The hyperfine ground state of an organic radical with 23 nuclei

A spin 1/2, S₁, has H = Σ A S₁·I (model values, MHz) with 2 × ¹⁹F (I = 1/2, A = 12), 2 × ¹H (I = 1/2, A = 10), 6 × ¹⁹F (I = 1/2, A = 8), 9 × ¹H (I = 1/2, A = 1), 3 × ²H (I = 1, A = −15) and 1 × ¹³C (I = 1/2, A = −50). Bound the lowest energy E₀.

Bounds are rounded outwards (lower ones down, upper ones up), term by term in the sums for δ. Errors come from the printed bounds.

E₀ is at least the sum of the minima of H's parts, and for spins a ≤ b a dot product lies between −a(b+1) and ab. Nucleus by nucleus, E₀ ≥ −2×12×(1/2)×(1/2 + 1) − 2×10×(1/2)×(1/2 + 1) − 6×8×(1/2)×(1/2 + 1) − 9×1×(1/2)×(1/2 + 1) − 3×15×(1/2)×1 − 50×(1/2)×(1/2) = −110.75.

Call the groups' total spins S₂ to S₇. A star of bonds has no sign problem, so by Perron–Frobenius the ground state has each at its largest size, K = 2×1/2 = 1 for S₂, 2×1/2 = 1 for S₃, 6×1/2 = 3 for S₄, 9×1/2 = 9/2 for S₅, 3×1 = 3 for S₆ and 1/2 for S₇. Lieb–Mattis gives its total spin, S = |1 + 1 + 3 + 9/2 − 3 − 1/2 − 1/2| = 11/2. The collinear state gives E₀ ≤ −(1/2)×(12×1 + 10×1 + 8×3 + 1×9/2 + 15×3 + 50×1/2) = −60.25, and group by group E₀ ≥ −12×(1/2)×(1 + 1) − 10×(1/2)×(1 + 1) − 8×(1/2)×(3 + 1) − 1×(1/2)×(9/2 + 1) − 15×(1/2)×3 − 50×(1/2)×(1/2) = −75.75.

Slice the couplings into nested layers, each with one coupling to a sum of spins S(…):
  2 S₁·S₂ ≥ −2×(1/2)×(1 + 1) = −2
  2 S₁·S(2,3) ≥ −2×(1/2)×(2 + 1) = −3
  7 S₁·S(2,3,4) ≥ −7×(1/2)×(5 + 1) = −21
  S₁·S(2,3,4,5) ≥ −1×(1/2)×(19/2 + 1) = −5.25
  −15 S₁·S₆ ≥ −15×(1/2)×3 = −22.5
  −50 S₁·S₇ ≥ −50×(1/2)×(1/2) = −12.5
So E₀ ≥ −66.25.

The negative couplings give at least −35, and the positive ones can be treated better. For spin 1/2 and A > 0 the ground state has every group up and the central spin down, mixed with single flip-flops. Its energy is −ΣAK/2 − δ, where the secular equation reads δ = Σ A²K/(2ΣAK + 2δ − A). Here 2ΣAK = 101 and A²K = 12²×1 = 144, 10²×1 = 100, 8²×3 = 192, 1²×9/2 = 4.5. The right side falls with δ, so upper and lower bounds alternate, starting from half the largest A:
  δ ≤ 6 gives δ ≥ 144/101 + 100/103 + 192/105 + 4.5/112 ≥ 1.425 + 0.97 + 1.828 + 0.04 = 4.263
  δ ≥ 4.263 gives δ ≤ 144/97.526 + 100/99.526 + 192/101.526 + 4.5/108.526 ≤ 1.477 + 1.005 + 1.892 + 0.042 = 4.416
  δ ≤ 4.416 gives δ ≥ 144/97.832 + 100/99.832 + 192/101.832 + 4.5/108.832 ≥ 1.4719 + 1.0016 + 1.8854 + 0.0413 = 4.4002
  δ ≥ 4.4002 gives δ ≤ 144/97.8004 + 100/99.8004 + 192/101.8004 + 4.5/108.8004 ≤ 1.4724 + 1.002 + 1.8861 + 0.0414 = 4.4019
So E₀ ≥ −35 − (101/4 + 4.4019) = −64.6519.

From above, couple spins of sizes a and b to c (a ⊗ b → c), step by step. In a coupled state Sᵢ acts as gᵢS(X) (projection theorem), with g = 1 at first. Joining X to Y adds the energy G times the product S(X)·S(Y), where G = Σ A gᵢgⱼ over the bonds between them:
  Align S(1,6,7) to 4: g = 1/8 for spin 1/2 and 3/4 for spin 3, inner bonds −15×1.5 − 50×0.25 = −35.
  Align S(2,3,4) to 5: g = 1/5 for spin 1 and 3/5 for spin 3.
  S(1,6,7) with S(2,3,4), 4 ⊗ 5 → 1: product (2 − 20 − 30)/2 = −24, G = 12×(1/8)×(1/5) + 10×(1/8)×(1/5) + 8×(1/8)×(3/5) = 1.15, energy −27.6; g scales by (20 − 24)/2 = −2 and 3.
  S(1,2,3,4,6,7) with S₅, 1 ⊗ 9/2 → 11/2: product (35.75 − 2 − 24.75)/2 = 4.5, G = 1×(−1/4) = −0.25, energy −1.125.
So E₀ ≤ −35 − 27.6 − 1.125 = −63.725, with S = 11/2.

Diagonalizing 775 states certifies −64.319 ≤ E₀ ≤ −64.318 MHz. Measured from the upper end, and relative to the 4.068 that it gains below the collinear state, the errors are 1141% for nuclei, 281% for groups, 47% for layers, 8.2% for δ and 15% for the coupled state. At total Sᶻ = 11/2, ⟨Sᶻ⟩ ≈ −0.369 for S₁, 0.792 for S₂, 0.809 for S₃, 2.494 for S₄, 4.439 for S₅, −2.291 for S₆ and −0.374 for S₇.